Certified bond orders and charges of acrolein in the Hubbard model

The molecule is C₃H₄O, with the SMILES C=CC=O. Its four heavy atoms, numbered in that order, have one π orbital each, and the three bonds are 1–2–3–4. The Hamiltonian is H = −t Σ hᵢⱼ + Σ εᵢnᵢ + U Σ nᵢ↑nᵢ↓, where hᵢⱼ = Σσ (c†ᵢσ cⱼσ + h.c.) hops along a bond. Here t = 1 and U = 1, so energies are in units of t. The site energy εᵢ is −1 on oxygen 4, and 0 elsewhere.

Consider the lowest state of this finite lattice model with four π electrons and total spin S = Sᶻ = 0, or the equal mixture if there are several. We bound its expectation values of 10 local operators X, such as h₁₂, n₄, n₃↑n₃↓ and S₁·S₂. A bond's order is ⟨hᵢⱼ⟩/2.

Bounds are rounded outwards (lower ones down, upper ones up). Ratios and percentages come from the printed numbers.

The Hückel levels are −1.879, −1, 0.347 and 1.532, so four free electrons close a shell below a gap of 1.347. Atom by atom, the frontier orbitals are (0.58, 0.58, 0, −0.58) at −1 and (0.66, −0.23, −0.58, 0.43) at 0.347. A numerical eigenvector of spin 0 over 36 determinants shows that the lowest singlet has ⟨H⟩ ≤ −4.7587, against −4.6765 for the best determinant found, a correlation energy of 0.0822. So that singlet's ⟨X⟩ lies between the least and greatest values over all moments that obey its ceiling on ⟨H⟩, make ⟨A†B⟩ a positive semidefinite matrix, and have ⟨A†Z⟩ = 0 for Z = Σnᵢ − 4 and the total Sᶻ and S⁺. They are also invariant under spin rotations. A and B run over 1, cᵢσ, nᵢ, nᵢ↑nᵢ↓, cᵢ↑cᵢ↓ and the spins Sᵢ and the families below, together with adjoints, spin-rotated images and i ↔ j.

level | added | moments | ⟨H⟩ ≥ | room under the ceiling | room/correlation energy | seconds for all X
1 | nᵢ↓cᵢ↑ on the 4 atoms | 68 | −4.7830 | 0.0243 | 30% | 0.8
2 | Sᶻᵢcⱼ↑ + S⁻ᵢcⱼ↓ on the 3 bonds | 102 | −4.7637 | 0.0050 | 6.1% | 1
3 | Sᶻᵢcₖ↑ + S⁻ᵢcₖ↓ on the 2 pairs i, k two bonds apart | 128 | −4.7601 | 0.0014 | 1.7% | 1.4
4 | stationarity conditions, ⟨[H, A†B]⟩ = 0, true of any eigenstate, for A and B of the form cᵢ↑ or nᵢ↓cᵢ↑ | 142 | −4.7601 | 0.0014 | 1.7% | 1.5

Each end of each interval on ⟨X⟩ has its own verified certificate.

X | free electrons | level 1 | level 2 | level 3 | level 4 | trial state
h₁₂ | 1.724 | [1.56, 1.81] | [1.658, 1.766] | [1.6892, 1.7449] | [1.7057, 1.7283] | 1.7199
h₂₃ | 0.990 | [0.75, 1.13] | [0.846, 1.018] | [0.8830, 0.9726] | [0.9158, 0.9396] | 0.9257
h₃₄ | 1.516 | [1.47, 1.75] | [1.566, 1.688] | [1.6006, 1.6636] | [1.6249, 1.6403] | 1.6350
h₁₂ − h₂₃ | 0.734 | [0.45, 1.05] | [0.64, 0.92] | [0.7198, 0.8589] | [0.7709, 0.8074] | 0.7942
n₃ | 0.667 | [0.66, 0.91] | [0.721, 0.827] | [0.7444, 0.7990] | [0.7678, 0.7751] | 0.7709
n₄ | 1.529 | [1.22, 1.50] | [1.306, 1.424] | [1.3346, 1.3965] | [1.3571, 1.3729] | 1.3652
n₃↑n₃↓ | 0.111 | [0.066, 0.174] | [0.093, 0.140] | [0.1043, 0.1278] | [0.1096, 0.1219] | 0.1163
n₄↑n₄↓ | 0.584 | [0.30, 0.53] | [0.379, 0.476] | [0.4037, 0.4540] | [0.4171, 0.4397] | 0.4292
S₁·S₂ | −0.279 | [−0.52, 0.47] | [−0.388, −0.327] | [−0.3730, −0.3420] | [−0.3677, −0.3481] | −0.3584
S₂·S₃ | −0.092 | [−0.48, 0.48] | [−0.125, −0.072] | [−0.1084, −0.0823] | [−0.1055, −0.0850] | −0.0943

Level 1 proves that bond 1–2 has a higher order than 2–3, that atom 4 has a negative π charge and that atom 3 has a positive π charge. Level 2 proves that the interaction lowers ⟨S₁·S₂⟩. Subtracting level 4's intervals of h₁₂ and h₂₃ would give [0.7661, 0.8125], 1.27 times as wide as bounding the difference itself. Stationarity narrows the intervals by 21% for S₂·S₃ up to 87% for n₃.

A worse trial state raises the ceiling. At level 3 the interval for h₂₃ then grows like this:

ceiling raised by | room | interval | width/√room
0 | 0.0014 | [0.8830, 0.9726] | 2.4
0.001 | 0.0024 | [0.8685, 0.9867] | 2.4
0.004 | 0.0054 | [0.8379, 1.0160] | 2.4
0.02 | 0.0214 | [0.7460, 1.1011] | 2.4

From the first row to the third, the width goes as the room to the power 0.51, near the ½ expected if the least energy at fixed ⟨X⟩ is quadratic in ⟨X⟩.